Quantum Max Cut on a 3-regular bipartite graph with 8 vertices and 12 edges, with weights

On 8 qubits, hᵢⱼ = (1 − SWAPᵢⱼ)/2 projects on a singlet. Bound the top eigenvalue λ of Σ w hᵢⱼ over the 12 edges:
w = 3 on 2–3, 5–6
w = 1 on 1–2, 1–4, 1–6, 2–7, 3–4, 3–8, 4–5, 5–8, 6–7, 7–8

Bounds are rounded outwards (lower ones down, upper ones up). Percentages come from the printed bounds, and the share of λ that the matching achieves is rounded down.

Any state's score bounds λ from below. A maximum cut, {1,3,5,7} | {2,4,6,8}, takes every edge, and scores 16/2 as a product state. Singlets on the matching 1–4, 2–3, 5–6, 7–8 leave 1/4 on the other edges, and score 8 + 8/4 = 10.

From above, a star of d edges has Σh ≤ (d+1)/2, so the positive parts of 2⟨h⟩ − 1 form a fractional matching. Its dual, yᵢ + yⱼ ≥ w with y = 3 on {2,6} and 1 on {4,8} (0 elsewhere), gives λ ≤ (16 + 8)/2 = 12.

Squares of Hermitian operators are nonnegative, and expand by h² = h and {hᵢⱼ, hᵢₖ} = (hᵢⱼ + hᵢₖ − hⱼₖ)/2. Images are under the 8 symmetries generated by (2 6)(3 5), (1 7)(4 8) and (1 4)(2 3)(5 6)(7 8).
  (3 − (h₁₂ + h₁₆) − 2h₁₄)² = 9 − 3.5(h₁₂ + h₁₆) − 6h₁₄ − (h₂₄ + h₄₆) − 0.5h₂₆, weight 8, 4 images
  (10 − 3(h₁₂ + h₂₇) − 8h₂₃)² = 100 − 34.5(h₁₂ + h₂₇) − 72h₂₃ − 12(h₁₃ + h₃₇) − 4.5h₁₇, weight 2, 4 images
The weighted sum is ≥ 0, with constant 4×8×9 + 4×2×100 = 1088. Dropping non-edges, each coefficient of −h should reach 97w:
  8 edges like 1–2: 8×3.5 + 2×34.5 = 97
  1–4, 7–8: 2×8×6 = 96, short by 1 each
  2–3, 5–6: 2×2×72 = 288, short by 3 each
Since h ≤ 1, λ ≤ (1088 + 8)/97 < 11.2990.

Diagonalization certifies 10.95180 ≤ λ ≤ 10.95181. Measured from the lower end, the stars are 9.6% off and these squares 3.2%. At level k of a hierarchy, a semidefinite program finds the best sum of squares of degree-k polynomials in Paulis or swaps:
  Pauli level 1 (8 moments): λ ≤ 16.0001, 46% off
  swap level 1 (50 moments): λ ≤ 10.9780, 0.24% off
  Pauli level 2 (50 moments, 0.1 s): λ ≤ 10.9590, 0.066% off
  swap level 1 plus products of two edges (130 moments, 0.2 s): λ ≤ 10.95181, <0.001% off

Uncertified ⟨h⟩ at swap level 1 (in brackets, the top eigenstate), for one edge of each symmetry class: 0.51 (0.50) on 1–2, 0.85 (0.85) on 1–4, 0.87 (0.87) on 2–3.

Total spin 4 scores 0. For each lower total spin S, the top eigenvalue, and its bound from swap level 1 with ⟨hS²⟩ = S(S+1)⟨h⟩ imposed:
  S = 3, irrep [7,1], dimension 8 − 1 = 7: x/2 ≈ 4.414, where x² − 12x + 28 = 0; bound 4.415
  S = 2, irrep [6,2], dimension 28 − 8 = 20: 8.407; bound 8.448
  S = 1, irrep [5,3], dimension 56 − 28 = 28: x/2 ≈ 9.993, where x⁴ − 48x³ + 808x² − 5632x + 13456 = 0; bound 10.153
  S = 0, irrep [4,4], dimension 70 − 56 = 14: 10.952; bound 10.977
Only S = 0 has a bound reaching λ.

By the printed squares alone, the matching achieves 10/11.2990 ≥ 88.5% of λ.